Lower bounds from smaller clusters, for a biexciton with hole mass 12 and electron mass 1 in a plane

Four point charges move in a continuous plane, with H = Σ pᵢ²/2mᵢ + Σᵢ<ⱼ qᵢqⱼ/rᵢⱼ and ħ = 1. Particles 1 to 4 have charges +1, +1, −1, −1 and masses 12, 12, 1, 1. E is the bottom of the spectrum, at zero total momentum, with identical particles symmetric in space. Labels such as 13 name groups of particles. Bound E by splitting H.

Bounds are rounded outwards (lower ones down, upper ones up). Gaps, and percentages of them, come from the printed numbers.

If H is split into pieces, E is at least the sum of their ground energies. An attraction −g/r with kinetic energy νk²/2, where the momentum k is conjugate to the separation, has the ground energy −2g²/ν. An isolated pair has ν = 1/mᵢ + 1/mⱼ:
attracting pairs | g | ν | energy alone
13, 14, 23, 24 | 1 | 13/12 | −24/13

Drop the repulsions (12, 34) and divide each particle's kinetic energy equally among its attractions. Rounded down, the pairs get ν₁₃ = ν₁₄ = ν₂₃ = ν₂₄ = 13/24, so E ≥ −2[4 × 1/(13/24)] ≥ −14.770. Tuning the shares was found to gain under 1%.

At zero total momentum p₁ can be eliminated, and any combination Σcₙpₙ with cⱼ − cᵢ = 1 (and c₁ = 0) is conjugate to the separation of i and j. A semidefinite program picks
k₁₃ = 0.248p₂ + p₃ + 0.141p₄, ν₁₃ = 0.677
k₁₄ = 0.248p₂ + 0.141p₃ + p₄, ν₁₄ = 0.677
k₂₃ = −0.248p₂ + 0.752p₃ − 0.106p₄, ν₂₃ = 0.677
k₂₄ = −0.248p₂ − 0.106p₃ + 0.752p₄, ν₂₄ = 0.677
To three decimals, Σνk² is 0.167p₂² + 1.081p₃² + 1.081p₄² + 0.166p₂·p₃ + 0.166p₂·p₄ + 0.166p₃·p₄, and twice the kinetic energy is 0.167p₂² + 1.083p₃² + 1.083p₄² + 0.167p₂·p₃ + 0.167p₂·p₄ + 0.167p₃·p₄. Unrounded, the latter minus the former is positive semidefinite. So E ≥ −2[4 × 1/0.677] ≥ −11.817.

A triple can also keep part of a repulsion. Each takes a positive part of the kinetic form, which fixes its three ν (rounded here, with their shares of the isolated values; the rest of each is spent in triples that lack that pair). Its energy is at least inf (hφ)/φ for its Hamiltonian h and any φ > 0 (Barta). Here log φ is a polynomial of 255 terms in compactified distances, and Bernstein expansions verify the infimum. With optimized shares:
134 (and likewise 234): potential −0.4/r₁₃ − 0.4/r₁₄ + 0.5/r₃₄, with ν₁₃ = 0.2930 (27%), ν₁₄ = 0.2930 (27%), ν₃₄ = 0.2172 (11%). Its pair 13 alone would have −1.092, and the triple is above −1.1107.
123 (and likewise 124): potential −0.6/r₁₃ − 0.6/r₂₃ + 0.5/r₁₂, with ν₁₃ = 0.6730 (62%), ν₂₃ = 0.6730 (62%), ν₁₂ = 0.0177 (11%). Its pair 13 alone would have −1.070, and the triple is above −1.5802.
So E ≥ −2 × 1.1107 − 2 × 1.5802 ≥ −5.382.

From above, 200 correlated Gaussians give E ≤ −4.327, in ball arithmetic. Relative to that energy:
pieces | E ≥ | gap | seconds
pairs, equal shares | −14.770 | 241% | –
pairs, mixed momenta | −11.817 | 173% | 0.02
triples | −5.382 | 24% | 65
Thus −5.382 ≤ E ≤ −4.327, from the row for triples. Triples close 86% of the gap that pairs leave.

The rest is uncertified. The triples' own trial energies add up to −5.333, so up to about 4.6% of their gap comes from bounding them, and the rest from the splitting. With the repulsions dropped, the best triples would give about −11.0. In the Gaussian state the repulsion is 1.90 (12) and 1.80 (34), or 49% of the pairs' gap of 7.490. Each triple's mean in that state exceeds its bound. The last column is the loss, relative to |E|, of the best splitting without that triple and its copies.
triple | mean | excess, over all copies | loss without it
134 (×2) | −0.7151 | 0.7912 | 31%
123 (×2) | −1.4486 | 0.2632 | 75%

The relaxations' optimal ⟨1/r⟩, beside the Gaussian state's:
pairs | coupling | pairs' optimum | triples' optimum | Gaussians
12 | +1 | dropped | 1.8 | 1.90
13, 14, 23, 24 | −1 | 5.91 | 3.4 | 3.09
34 | +1 | dropped | 1.0 | 1.80